16 spin-½ fermions on Haldane's sphere at 2l = 11 with Gaussian repulsion, total spin 2

N = 16 spin-½ fermions share the 12 orbitals of one Landau level on a sphere, a finite shell with l = 11/2. That is the value 2l = (3/4) N − 1 of the singlet ν = 4/3 state. With n_m the number of pairs of angular momentum 2l − m (spin triplets for odd m, singlets otherwise), and Haldane's pseudopotentials V_m as coefficients,
H = 0.85 n₀ + 0.73 n₁ + 0.634 n₂ + 0.558 n₃ + 0.496 n₄ + 0.448 n₅ + 0.409 n₆ + 0.379 n₇ + 0.357 n₈ + 0.34 n₉ + 0.33 n₁₀ + 0.325 n₁₁.
These are the rounded values for exp(−r²/18) in the n = 0 Landau level, with r the chord in magnetic lengths ℓ and radius √(11/2). There is no neutralizing background. Bound the lowest energy E with total spin S = 2.

Bounds are rounded outwards (lower ones down, upper ones up), and the certificate's constant down. Gaps come from the printed numbers, and the shares of the excess are rounded to sum to 100%.

The 12 numbers n_m ≥ 0 sum to 120, of which S(S + 1)/2 + 3N(N − 2)/8 = 87 are triplets. Spread evenly over the pair states they give 67.449, the mean energy of all 51,480 states with S = S_z = 2. The best S = 2 vector in 3,046 occupation states (2 s) gives E ≤ 66.605. Gaps to the upper bound are given as shares of the 0.844 gained below that mean.

Minimizing ⟨H⟩ over mean n_m, under conditions that every state obeys, bounds E from below. The rank-k density multipole has the square G_k = 16 + 2 Σ R_k(m) n_m ≥ 0, where the 6j symbol in R_k(m) = 12(−1)^m{11/2 11/2 11−m; 11/2 11/2 k} makes it a polynomial in x = (11 − m)(12 − m)/71.5 − 1: R₁ = x, R₂ = (429 x² + 6 x − 143)/280. The spin density gives G′_k = 48 + 2 (Σ_triplet − 3 Σ_singlet) R_k n_m ≥ 0. The eight holes form h_m = n_m − (1/3) w_m ≥ 0 pairs in a channel of w_m states, so n₀ ≥ 23/3, n₁ ≥ 21, n₂ ≥ 19/3 and so on.
With G₁ alone, the minimum 64.532 has n₃ ≈ 83.53, n₄ = 33 and n₅ = 52/15, where R₁ ≈ 0.007, −0.217, −0.413 and G₁ = 0.
With G₁ and G₂ alone, the minimum 66.438 has n₁ ≈ 19.14, n₂ = 33, n₃ ≈ 40.73 and n₁₁ ≈ 27.13, where R₂ ≈ −0.055, −0.403, −0.510, 1.000 and G₁ = G₂ = 0.
With G₁, …, G₃ alone, the minimum 66.535 has n₁ ≈ 44.07, n₂ ≈ 7.84, n₃ ≈ 3.60, n₄ ≈ 25.16 and n₇ ≈ 39.33, where R₃ ≈ −0.429, −0.393, −0.049, 0.287, 0.176 and G₁ = G₂ = G₃ = 0.
With G₁, …, G₄ alone, the minimum 66.545 has n₀ ≈ 4.46, n₁ ≈ 36.05, n₃ ≈ 18.77, n₄ ≈ 28.54, n₇ ≈ 22.16 and n₉ ≈ 10.02, where R₄ ≈ 0.181, −0.478, 0.395, 0.276, −0.432, 0.269 and G₁ = G₂ = G₃ = G₄ = 0.
Each row gives the bound, and the multipole that its minimum violates most (relative to its constant term), both from unrounded n_m.
conditions | E ≥ | gap | worst multipole | time
G_k, k ≤ 1 | 64.532 | 246% | G₂ = −100 | <1 ms
G_k, k ≤ 2 | 66.438 | 20% | G₃ = −85 | 1 ms
G_k, k ≤ 3 | 66.535 | 8.3% | G₄ = −42 | 1 ms
G_k, k ≤ 4 | 66.545 | 7.1% | G₆ = −29 | 2 ms
G_k, k ≤ 5 | 66.545 | 7.1% | G₆ = −29 | 2 ms
G_k, k ≤ 6 | 66.552 | 6.3% | G₇ = −12 | 3 ms
G_k, k ≤ 8 | 66.552 | 6.3% | G′₄ = −22 | 3 ms
G_k, k ≤ 10 | 66.552 | 6.3% | G′₄ = −22 | 4 ms
G_k, k ≤ 11 | 66.554 | 6.0% | G′₄ = −15 | 4 ms
all G_k, G′_k | 66.555 | 5.9% | all ≥ 0 | 7 ms
+ holes | 66.563 | 5.0% | all ≥ 0 | 10 ms
Onsager's choice, subtracting the potential's own multipole expansion, gives 66.514 (gap 11%).

A rounded certificate for the full linear program subtracts
0.14532 G₁ + 0.02038 G₂ + 0.00136 G₃ + 0.00217 h₀ + 0.00031 h₅ + 0.00059 h₆ + 0.00131 h₈ + 0.00116 h₁₀ + 0.00068 h₁₁ + 0.00062 (triplets − 87)
from H, leaving the constant −2.591294 and pair energies ≥ 0.576274. So E ≥ 120·0.576274 − 2.591294 ≥ 66.561. The best trial state's excess of 0.044 over that sits, by unrounded values, in G₂ (71%), G₃ (15%) and h₅ (4%), with the other 10% in smaller terms. The unrounded certificate, which isn't printed, proves the stronger 66.563.

For cubic O, O†O + OO† has no three-body part, so it constrains the n_m too. Its positivity for O = a†a†a† (T1: 28 blocks up to 4×4, 60 ms) leaves the bound as it is. Adding O = a†a†a (T2: 33 blocks up to 12×12, 0.1 s) gives 66.576 (gap 3.4%). In all, 66.576 ≤ E ≤ 66.605, with the lower bound from the run with T2, whose own certificate isn't printed.

The mean n_m for m ≤ 9 at each optimum, and the structure factor from all the unrounded n_m (uncertified):
m | x | spread evenly | linear program | + T1, T2 | best trial
0 | 0.85 | 9.73 | 7.67 | 7.67 | 7.86
1 | 0.54 | 27.68 | 23.58 | 25.61 | 26.43
2 | 0.26 | 8.04 | 13.23 | 10.15 | 9.39
3 | 0.01 | 22.41 | 25.95 | 24.08 | 22.79
4 | −0.22 | 6.35 | 5.11 | 6.76 | 6.39
5 | −0.41 | 17.14 | 13.00 | 16.67 | 18.09
6 | −0.58 | 4.65 | 3.67 | 4.41 | 4.71
7 | −0.72 | 11.86 | 16.42 | 12.18 | 11.98
8 | −0.83 | 2.96 | 2.33 | 2.79 | 3.19
9 | −0.92 | 6.59 | 7.04 | 6.95 | 6.44
G_k/16 for k = 1, …, 11, linear program: 0, 0, 0, 0.51, 1.27, 0.32, 0.09, 0.54, 0.48, 0.03, 0.18.
+ T1, T2: 0.00, 0.02, 0.18, 0.55, 0.52, 0.39, 0.31, 0.36, 0.34, 0.32, 0.26.
Best trial: 0.00, 0.09, 0.29, 0.37, 0.40, 0.43, 0.38, 0.31, 0.28, 0.30, 0.37.

The same conditions, spin by spin:
S | E ≥ | E ≤
0 | 66.574 | 66.585
1 | 66.574 | 66.600
2 | 66.576 | 66.605
3 | 66.578 | 66.602
4 | 66.584 | 66.628
No spin is excluded for the ground state. A Zeeman term −B S_z forces S = 4 when B > 0.050.